Temple's inequality for a quadratic-plus-quartic potential in four dimensions

(a) A particle in four dimensions has H = −∇² + V with V = r⁴/20 + r²/4 (ħ²/2m = 1). E₀ is its lowest energy with angular momentum ℓ = 2. Enclose E₀ from the mean and variance of H in simple states, with a proved bound on the next level.
(b) As in (a), with V = r⁴/5 + r²/4.
(c) As in (a), with V = 2r⁴ + r²/4.

Bounds are rounded outwards (lower ones down, upper ones up), and energy variances are rounded up. Gaps and percentages come from the rounded numbers as printed.

(a) Writing ψ = r²Yf(r), with Y a spherical harmonic, makes f a radial function in 8 dimensions, with ∇²f = f″ + 7f′/r and weight r⁷.

Let E₁ be the next level in this sector. The harmonic potential V₀ = r² has levels eₙ = 4n + 8. Since
  V − V₀ + 17/6 = r⁴/20 − 3r²/4 + 17/6 = (1/20)(r² − 15/2)² + 1/48 ≥ 0
min–max gives E₁ ≥ 12 − 17/6 = 55/6.

If E₁ ≥ ρ, then (H − E₀)(H − ρ) ≥ 0, so a state of mean energy η < ρ and variance σ² gives Temple's bounds η − σ²/(ρ − η) ≤ E₀ ≤ η. Take ρ = 55/6.

For f = φ = e^(−7r²/16), (H − 7)f = (r⁴/20 − 33r²/64)φ. Averaging over the normalized φ², ⟨rⁿ⁺²⟩/⟨rⁿ⟩ = 4(n + 8)/7, so ⟨r²⟩ = 32/7, ⟨r⁴⟩ = 1280/49, ⟨r⁶⟩ = 61440/343 and ⟨r⁸⟩ = 491520/343. Then
  (f, (H − 7)f) = ⟨r⁴/20 − 33r²/64⟩ = 64/49 − 33/14 = −103/98
  ‖(H − 7)f‖² = ⟨r⁸/400 − 33r⁶/640 + 1089r⁴/4096⟩ = 6144/1715 − 3168/343 + 5445/784 = 35439/27440
so η = 7 − 103/98 = 583/98 and σ² = 35439/27440 − (103/98)² < 0.187. Thus E₀ ≥ 583/98 − 0.187/(55/6 − 583/98) > 5.890.

So 5.890 ≤ E₀ ≤ 5.949, a gap of 1.0% of the height above the bottom of the well. Numerically (uncertified) E₀ ≈ 5.9281. On the same scale the lower bound misses it by 0.64%, and the upper by 0.35%. By Eckart's inequality this state has a squared overlap of at least (ρ − η)/(ρ − E₀) ≥ (473/147)/(55/6 − 5.89) ≥ 0.982 with the true one.

(b) The harmonic potential V₀ = 9r²/4 has levels eₙ = (3/2)(4n + 8). Since
  V − V₀ + 5 = r⁴/5 − 2r² + 5 = (1/5)(r² − 5)² ≥ 0
min–max gives E₁ ≥ 18 − 5 = 13.

Take ρ = 13.

For f = φ = e^(−2r²/3), (H − 32/3)f = (r⁴/5 − 55r²/36)φ. Averaging over the normalized φ², ⟨rⁿ⁺²⟩/⟨rⁿ⟩ = 3(n + 8)/8, so ⟨r²⟩ = 3, ⟨r⁴⟩ = 45/4, ⟨r⁶⟩ = 405/8 and ⟨r⁸⟩ = 8505/32. Then
  (f, (H − 32/3)f) = ⟨r⁴/5 − 55r²/36⟩ = 9/4 − 55/12 = −7/3
  ‖(H − 32/3)f‖² = ⟨r⁸/25 − 11r⁶/18 + 3025r⁴/1296⟩ = 1701/160 − 495/16 + 15125/576 = 17143/2880
so η = 32/3 − 7/3 = 25/3 and σ² = 17143/2880 − (7/3)² = 1463/2880. Thus E₀ ≥ 25/3 − (1463/2880)/(13 − 25/3) = 15791/1920 > 8.224.

So 8.224 ≤ E₀ ≤ 8.334, a gap of 1.3% of the height above the bottom of the well. Numerically (uncertified) E₀ ≈ 8.2943. On the same scale the lower bound misses it by 0.85%, and the upper by 0.48%. By Eckart's inequality this state has a squared overlap of at least (ρ − η)/(ρ − E₀) ≥ (14/3)/(13 − 8.224) ≥ 0.977 with the true one.

(c) The harmonic potential V₀ = 9r² has levels eₙ = 3(4n + 8). Since
  V − V₀ + 77/8 = 2r⁴ − 35r²/4 + 77/8 = 2(r² − 35/16)² + 7/128 ≥ 0
min–max gives E₁ ≥ 36 − 77/8 = 211/8.

Take ρ = 211/8.

For f = φ = e^(−4r²/3), (H − 64/3)f = (2r⁴ − 247r²/36)φ. Averaging over the normalized φ², ⟨rⁿ⁺²⟩/⟨rⁿ⟩ = 3(n + 8)/16, so ⟨r²⟩ = 3/2, ⟨r⁴⟩ = 45/16, ⟨r⁶⟩ = 405/64 and ⟨r⁸⟩ = 8505/512. Then
  (f, (H − 64/3)f) = ⟨2r⁴ − 247r²/36⟩ = 45/8 − 247/24 = −14/3
  ‖(H − 64/3)f‖² = ⟨4r⁸ − 247r⁶/9 + 61009r⁴/1296⟩ = 8505/128 − 11115/64 + 305045/2304 = 57995/2304
so η = 64/3 − 14/3 = 50/3 and σ² = 57995/2304 − (14/3)² = 7819/2304. Thus E₀ ≥ 50/3 − (7819/2304)/(211/8 − 50/3) > 16.317.

For f = (1 + 7r²/8)φ with φ = e^(−7r²/4), (H − 17)f = (7r⁶/4 − 17r⁴/2 + 79r²/8 − 3)φ. Averaging over the normalized φ², ⟨rⁿ⁺²⟩/⟨rⁿ⟩ = (n + 8)/7, so ⟨r²⟩ = 8/7, ⟨r⁴⟩ = 80/49, ⟨r⁶⟩ = 960/343, ⟨r⁸⟩ = 1920/343, ⟨r¹⁰⟩ = 30720/2401 and ⟨r¹²⟩ = 552960/16807. Then
  ‖f‖² = ⟨49r⁴/64 + 7r²/4 + 1⟩ = 5/4 + 2 + 1 = 17/4
  (f, (H − 17)f) = ⟨49r⁸/32 − 91r⁶/16 + 9r⁴/64 + 29r²/4 − 3⟩ = 60/7 − 780/49 + 45/196 + 58/7 − 3 = −359/196
  ‖(H − 17)f‖² = ⟨49r¹²/16 − 119r¹⁰/4 + 1709r⁸/16 − 1427r⁶/8 + 9505r⁴/64 − 237r²/4 + 9⟩ = 34560/343 − 130560/343 + 205080/343 − 171240/343 + 47525/196 − 474/7 + 9 = 71/28
so η = 17 + (−359/196)/(17/4) = 13802/833 and σ² = (71/28)/(17/4) − (359/833)² < 0.411. Thus E₀ ≥ 13802/833 − 0.411/(211/8 − 13802/833) > 16.527.

So 16.527 ≤ E₀ ≤ 16.570, a gap of 0.26% of the height above the bottom of the well. Numerically (uncertified) E₀ ≈ 16.5528. On the same scale the lower bounds 16.317 and 16.527 miss it by 1.4% and 0.16%, and the upper bounds 16.667 and 16.570 by 0.69% and 0.10%. By Eckart's inequality the last state has a squared overlap of at least (ρ − η)/(ρ − E₀) ≥ (65347/6664)/(211/8 − 16.527) ≥ 0.9957 with the true one.